How strongly can an electron–hole liquid bind?

Electrons of charge −1 and principal masses 1, 1 and 20 neutralize holes of charge 1 and mass 4, in three dimensions, with Coulomb forces, in Hartree units. Both are fermions, whose numbers of flavours (spins and valleys, electrons first) are (1, 8), (6, 4), (12, 2), (12, 4) or (12, 8). We bound e, the least energy per hole over all numbers of particles.

The ratios of lower to upper bounds come from the printed numbers, and are rounded up.

Freeze one species, and let the other, with ν flavours and density ρ, move among them. By the Lieb–Thirring inequality its kinetic energy is at least K∫ρ^(5/3), with K = 0.3(6π²/(1.456ν))^(2/3)/m, where the geometric mean mass m is 2.715 for electrons and 4 for holes. Each step is rounded to the safe side.

Baxter's inequality bounds the whole Coulomb energy by −pΣ1/Dᵢ, Dᵢ being a moving particle's distance to the nearest frozen one, and p = 3. Add and subtract μ for each moving particle. Minimizing over ρ, the well (p/r − μ)₊ around each frozen particle costs at most w/√μ, with w = (π²/2)(0.6/K)^(3/2)p³. So e ≥ −μ − w/√μ.

Flavours | (1, 8) | (6, 4) | (12, 2) | (12, 4) | (12, 8)
electrons move: K | 1.306 | 0.3957 | 0.2493 | 0.2493 | 0.2493
w | 41.50 | 248.8 | 497.5 | 497.5 | 497.5
best μ | 7.55 | 24.9 | 39.6 | 39.6 | 39.6
e ≥ | −22.7 | −74.8 | −119 | −119 | −119
holes move: K | 0.2217 | 0.3520 | 0.5587 | 0.3520 | 0.2217
w | 593.3 | 296.6 | 148.3 | 296.6 | 593.3
best μ | 44.5 | 28.0 | 17.6 | 28.0 | 44.5
e ≥ | −134 | −84.1 | −53.0 | −84.1 | −134

Thomas–Fermi theory keeps the screening. By Teller's theorem its molecules lie above their separate atoms. For an atom of charge z, any screened potential zχ(br)/r with χ(0) = 1 gives E ≥ −1.6π(0.6/K)^(3/2)z^(5/2)I/√b − z²bJ/2, with I = ∫χ^(5/2)dy/√y and J = ∫χ′²dy. The best b turns that into −cz^(7/3)/K.

χ(y) | I, a Beta function | J | c ≤
(1 − y)⁶, cut at 1 | B(1/2, 16) = 0.4466 | 36/11 | 2.291
(1 − y)⁷, cut at 1 | B(1/2, 37/2) = 0.4149 | 49/13 | 2.287
(1 + y)^(−1) | B(1/2, 2) = 1.3333 | 1/3 | 2.219
(1 + y)^(−3) | B(1/2, 7) = 0.6820 | 9/7 | 2.225

By the Lieb–Oxford inequality, exchange and correlation gain at most 1.64∫ρ^(4/3). A share x of the kinetic energy caps that at 1.64²/(4xK) for each moving particle. So e ≥ −a/(1 − x) − s/x, which at best is −(√a + √s)², with the atoms' a = 2.219/K and s = 0.6724/K. Finally, split H = (T₁ + θV) + (T₂ + (1 − θ)V) to use both kinetic energies. Bounds −A and −B go with the coupling's square, so e ≥ −θ²A − (1 − θ)²B, or −AB/(A + B) at best.

Flavours | (1, 8) | (6, 4) | (12, 2) | (12, 4) | (12, 8)
electrons move: a | 1.700 | 5.608 | 8.901 | 8.901 | 8.901
s | 0.5149 | 1.700 | 2.698 | 2.698 | 2.698
e ≥ | −4.09 | −13.5 | −21.4 | −21.4 | −21.4
holes move: a | 10.01 | 6.304 | 3.972 | 6.304 | 10.01
s | 3.033 | 1.911 | 1.204 | 1.911 | 3.033
e ≥ | −24.1 | −15.2 | −9.55 | −15.2 | −24.1
electrons' θ, by Teller | 0.85 | 0.53 | 0.31 | 0.42 | 0.53
e ≥, both, by Baxter | −19.5 | −39.6 | −36.7 | −49.3 | −63.1
e ≥, both, by Teller | −3.50 | −7.15 | −6.61 | −8.89 | −11.4

From above, distant excitons with a spherical 1s orbital and the direction-averaged reduced mass 15/14 give e ≤ −0.5357. Fermi seas at hole density n give tn^(2/3) − un^(1/3), or −u²/(4t) at best.

Flavours | (1, 8) | (6, 4) | (12, 2) | (12, 4) | (12, 8)
t, kinetic | 1.964 | 0.9608 | 1.039 | 0.7726 | 0.6053
u, exchange | 1.244 | 1.015 | 1.079 | 0.9266 | 0.8057
e ≤, seas | −0.196 | −0.268 | −0.280 | −0.277 | −0.268
best lower/best upper | 6.54 | 13.4 | 12.4 | 16.6 | 21.3

So the matter is stable, and its binding is known to within a factor that runs from 6.54 to 21.3.